A wire network of five cells at flux 1/3 per square

· · 1 · ·
2 1 1 · ·
2 2 2 2 2
3 2 4 2 ·
· 5 5 · ·

Equal digits mark the unit squares of one cell, and thin wires follow the cells' outlines. With f = 1/3 flux quanta per square, bound the lowest eigenvalue λ of (−i d/ds − a)², where a is the vector potential along a wire and junctions are Kirchhoff. In a superconductor, λ sets the Little–Parks shift of Tc.

Bounds are rounded outwards (lower ones down, upper ones up). Percentages come from the printed bounds.

From the picture's lower left corner, the junctions are at A(1, 4), B(3, 3), C(0, 2), D(1, 1), E(2, 1), F(3, 1). A ring of length P whose flux is δ from an integer costs at least (2πδ/P)². Share out each wire's kinetic energy among rings:

cells enclosed | wires | P | flux | level | share | share×level ≥
3 | CD CD′ | 4 | 1/3 | π²/36 | 1/12 | 0.02284
4 | EF EF′ | 4 | 1/3 | π²/36 | 1/12 | 0.02284
5 | DE DF EF | 6 | 2/3 | π²/81 | 1/12 | 0.01015
1, 2 | AB′ AC BF CD DE EF′ | 20 | 11/3 | π²/900 | 1/6 | 0.00182
2, 3, 4 | AB AC BF CD′ DE EF | 16 | 10/3 | π²/576 | 5/12 | 0.00713
1, 2, 3, 4 | AB′ AC BF CD′ DE EF | 18 | 13/3 | π²/729 | 1/3 | 0.00451
1, 2, 4, 5 | AB′ AC BF CD DF | 20 | 14/3 | π²/900 | 1/12 | 0.00091

No wire's shares may exceed 1 in all, and each wire collects share×level from every ring through it. The phase θ is for later.

wire | cells beside it | ℓ | θ = 2πf∫x dy | share used | cost per probability
AB | 1, 2 | 3 | −2π/3 | 5/12 | 0.00713
AB′ | 1 | 5 | −8π/3 | 7/12 | 0.00182 + 0.00451 + 0.00091 = 0.00724
AC | 2 | 3 | 0 | 1 | 0.00182 + 0.00713 + 0.00451 + 0.00091 = 0.01437
BF | 2 | 6 | −6π | 1 | 0.00182 + 0.00713 + 0.00451 + 0.00091 = 0.01437
CD | 2, 3 | 2 | −2π/3 | 1/3 | 0.02284 + 0.00182 + 0.00091 = 0.02557
CD′ | 3 | 2 | 0 | 5/6 | 0.02284 + 0.00713 + 0.00451 = 0.03448
DE | 2, 5 | 1 | 0 | 1 | 0.01015 + 0.00182 + 0.00713 + 0.00451 = 0.02361
DF | 5 | 4 | 4π/3 | 1/6 | 0.01015 + 0.00091 = 0.01106
EF | 4, 5 | 1 | 0 | 11/12 | 0.02284 + 0.01015 + 0.00713 + 0.00451 = 0.04463
EF′ | 2, 4 | 3 | −2π/3 | 1/4 | 0.02284 + 0.00182 = 0.02466

The cheapest wire bounds the whole, so λ ≥ 0.00713, set by AB. From above, London's trial state has constant modulus. If its phase winds (1, 3, 0, 0, 1) times around the cells, its loop currents 2πj obey Kirchhoff's equations, with lengths as resistances and winding − flux as the source:

8j₁ − 3j₂ = 1 − 1
−3j₁ + 18j₂ − 2j₃ − 3j₄ − j₅ = 3 − 8/3
−2j₂ + 4j₃ = −1/3
−3j₂ + 4j₄ − j₅ = −1/3
−j₂ − j₄ + 6j₅ = 1 − 2/3

Thus j ≈ (−0.00021, −0.00055, −0.08361, −0.07292, 0.04331), and Σj×(right side) ≈ 0.06643. Times 4π², over the total length 30, this gives λ ≤ 0.08742. The windings (1, 4, 0, 0, 1) give the next-lowest value, 0.1865.

Solving on each wire gives an exact count. The levels below k² number Σ⌊kℓ/π⌋ plus the negative pivots of the Hermitian matrix with diagonal Σ cot kℓ and off-diagonals −Σexp(iθ)/sin kℓ.

Here every kℓ is below π, so only the pivots count.

k | pivots, A to F | count
0.17 | 4.45, 0.716, 3.13, 9.84, 9.89, 0.019 | 0
0.1701 | 4.45, 0.714, 3.11, 9.82, 9.88, −0.040 | 1

The count gives 0.028900 ≤ λ ≤ 0.028935. The rings reach 25% of that upper bound, and London's exceeds it by 202%.

The three methods at this and other fields:

flux f | rings' bound, best shares | λ | London's bound | windings
1/20 | 0.0133 | 0.0265 to 0.0266 | 0.0284 | (0, 1, 0, 0, 0)
1/10 | 0.0169 | 0.0324 to 0.0325 | 0.0341 | (0, 1, 0, 0, 0)
1/5 | 0.0194 | 0.0766 to 0.0767 | 0.102 | (1, 2, 0, 0, 0)
3/10 | 0.0136 | 0.0341 to 0.0342 | 0.0982 | (1, 3, 0, 0, 1)
1/3 | 0.00744 | 0.028900 to 0.028935 | 0.0875 | (1, 3, 0, 0, 1)
2/5 | 0.0200 | 0.0460 to 0.0461 | 0.121 | (1, 4, 0, 0, 1)
1/2 | 0.0357 | 0.0952 to 0.0953 | 0.210 | (2, 4, 1, 0, 1)